Classical Heisenberg spins on the honeycomb lattice, with J₁, J₂, J₃ and J₆

The infinite honeycomb lattice consists of the integer points (x, y) with x − y not divisible by 3, with metric R² = x² + xy + y². Each site has a classical unit vector S in three dimensions, and H = Σ J Sᵢ·Sⱼ, counting each pair once, with couplings labelled by symmetry class.

class | R² | example | pairs per site
1 | 1 | (1,0) to (0,1) | 3/2
2 | 3 | (2,0) to (0,1) | 3
3 | 4 | (−1,0) to (1,0) | 3/2
6 | 12 | (−2,0) to (0,2) | 3

Bound the ground-state energy per site, E₀, for (J₁, J₂, J₃, J₆) = (4, 3, 2, 3), (8, 3, 2, 1), (6, 1, −4, 3) and (20, 19, 15, −5).

Decimal bounds are rounded outwards (lower ones down, upper ones up). Gaps come from the printed bounds.

The Luttinger–Tisza method relaxes |S| = 1 on every site to ⟨|S|²⟩ = 1 on average. The energy is then a quadratic form in Fourier modes, so E₀ ≥ min λ(k), where λ is the lowest eigenvalue of Λ = ½ Σ J e^(ik·r), summed over the separations r from one sublattice to another. Here k·r = ux + vy, and the sublattices are those of (0,1) and (1,0). The nonzero upper entries are
Λ₁₁ = Λ₂₂ = J₂(cos(2u−v) + cos(u+v) + cos(u−2v)) + J₆(cos(4u−2v) + cos(2u+2v) + cos(2u−4v))
Λ₁₂ = (1/2)J₁(e^(i(u−v)) + e^(iv) + e^(−iu)) + (1/2)J₃(e^(2iu) + e^(−2iv) + e^(i(−2u+2v)))

Symmetric points of the zone, with some exact eigenvalues, are:
k₁ = (0°, 0°): (6J₂ + 6J₆ − 3J₁ − 3J₃)/2, (3J₁ + 6J₂ + 3J₃ + 6J₆)/2
k₂ = (120°, 0°): (−3J₂ − 3J₆)/2 (×2)
k₃ = (120°, 60°): (J₁ − 2J₂ − 3J₃ + 6J₆)/2, (3J₃ + 6J₆ − J₁ − 2J₂)/2

For (4, 3, 2, 3), in terms of each class's mean C = ⟨Sᵢ·Sⱼ⟩, the energy per site is E = 6C₁ + 9C₂ + 3C₃ + 9C₆ ≥ −27. A squared sum of the spins a, b, c, … of a cluster is never negative, and averaging it over the cluster's symmetry images constrains these means. Brackets give the classes of its pairs. Elaborate squares can do better than simple ones, but are listed only where they match the best bound from λ.
On the equilateral triangle a (2,0), b (0,1), c (1,2) [all pairs in class 2], ⟨|a + b + c|²⟩ = 3 + 6C₂, so L₁ = 1 + 2C₂ ≥ 0.
On the equilateral triangle a (2,−2), b (−2,0), c (0,2) [all pairs in class 6], ⟨|a + b + c|²⟩ = 3 + 6C₆, so L₂ = 1 + 2C₆ ≥ 0.
On the regular hexagon a (1,0), b (2,0), c (0,1), d (2,1), e (0,2), f (1,2) [ab, ac, bd, ce, df, ef in class 1; ad, ae, bc, bf, cf, de in 2; af, be, cd in 3], ⟨|a + b + c + d + e + f|²⟩ = 6 + 12C₁ + 12C₂ + 6C₃, so L₃ = 1 + 2C₁ + 2C₂ + C₃ ≥ 0. So E + 9 = (3/2)L₁ + (9/2)L₂ + 3L₃ ≥ 0.
In floating point, λ = 9, −9, 5 at the symmetric points. The least found is −9, at k₂.
Coplanar spins at azimuth k·r + φ on the site at r (one φ for each sublattice), with k = (120°, 0°), φ = (0°, 180°), all at polar angle 90° (as whenever none is given), have C = (0, −1/2, 0, −1/2) and E = −9. So E₀ = −9. Relative to the size of the upper bound, the gaps were 200% (bonds) and 0 (squares). The lower bound used only ⟨|S|²⟩ = 1, so it holds for every mode. The uniform mode has eigenvalue 27, so at magnetization M, E ≥ −9 + 36M², and a field h ≥ 72, which adds −hM, saturates the spins.

For (8, 3, 2, 1), E = 12C₁ + 9C₂ + 3C₃ + 3C₆ ≥ −27.
On the centred triangle a (1,−1), b (1,0), c (2,0), d (0,1) [ab, bc, bd in 1; ac, ad, cd in 2], L₄ = ⟨|a + 2b + c + d|²⟩ = 7 + 12C₁ + 6C₂ ≥ 0. So E + 8 = (3/2)L₂ + 3L₃ + (1/2)L₄ ≥ 0.
Here λ = −3, −6, −1 at the symmetric points. The least found is −8, at k = (60°, 0°).
Coplanar spins with k = (0°, 60°), φ = (0°, 180°) have C = (−2/3, 1/6, 0, −1/2) and E = −8. So E₀ = −8. The gaps were 238% (bonds) and 0 (squares).

For (6, 1, −4, 3), E = 9C₁ + 3C₂ − 6C₃ + 9C₆ ≥ −27.
On a (1,−1), b (1,0), c (2,0), d (2,1), e (3,1), f (0,2) [ab, bc, cd, de in 1; ac, bd, bf, ce, df in 2; cf in 3; ad, af, be, ef in a further class 4, with R² = 7; ae in 6], ⟨|a + b + c + d + e − f|²⟩ = 6 + 8C₁ + 2C₂ − 2C₃ + 2C₆, so L₅ = 3 + 4C₁ + C₂ − C₃ + C₆ ≥ 0.
On the centred triangle a (3,−2), b (−1,0), c (1,0), d (1,2) [ac, bc, cd in 3; ab, ad, bd in 6], ⟨|a + b − c + d|²⟩ = 4 − 6C₃ + 6C₆, so L₆ = 2 − 3C₃ + 3C₆ ≥ 0. So E + 43/4 = (5/4)L₂ + (1/2)L₃ + 2L₅ + (3/2)L₆ ≥ 0.
Here λ = 9, −6, −1 at the symmetric points. The least found is −10.3092, at k = (67.3°, 0°). A grid of N steps along each reciprocal period misses at most B(2π/N)²/8, where B sums bounds on Λ's second derivatives in those phases. With B = 200/3, the grids N = 8, 64, 8192 (refined only where needed, in interval arithmetic) have the least λ = −9.5574, −10.3089, −10.3092, and so prove E₀ ≥ −14.7, −10.390, −10.3093.
Coplanar spins with k = (67.3°, 0°), φ = (0°, 180°) have C = (−0.590604, 0.023220, 0.134769, −0.472756) and E ≤ −10.3091. So −10.3093 ≤ E₀ ≤ −10.3091. The gaps were 162% (bonds), 4.3% (squares) and 0.0019% (Luttinger–Tisza, all from the grid and rounding).

For (20, 19, 15, −5), E = 30C₁ + 57C₂ + (45/2)C₃ − 15C₆ ≥ −249/2.
On the sites of L₄, ⟨|a − b + c + d|²⟩ = 4 − 6C₁ + 6C₂, so L₇ = 2 − 3C₁ + 3C₂ ≥ 0. So E + 93/2 = (87/4)L₃ + (9/2)L₇ + (3/4)(1 + C₃) + 15(1 − C₆) ≥ 0.
Here λ = −21/2, −21, −93/2 at the symmetric points. The least found is −93/2, at k₃.
Collinear spins with k = (180°, 0°), φ = (0°, 180°) have C = (1/3, −1/3, −1, 1) and E = −93/2. So E₀ = −93/2. The gaps were 168% (bonds) and 0 (squares).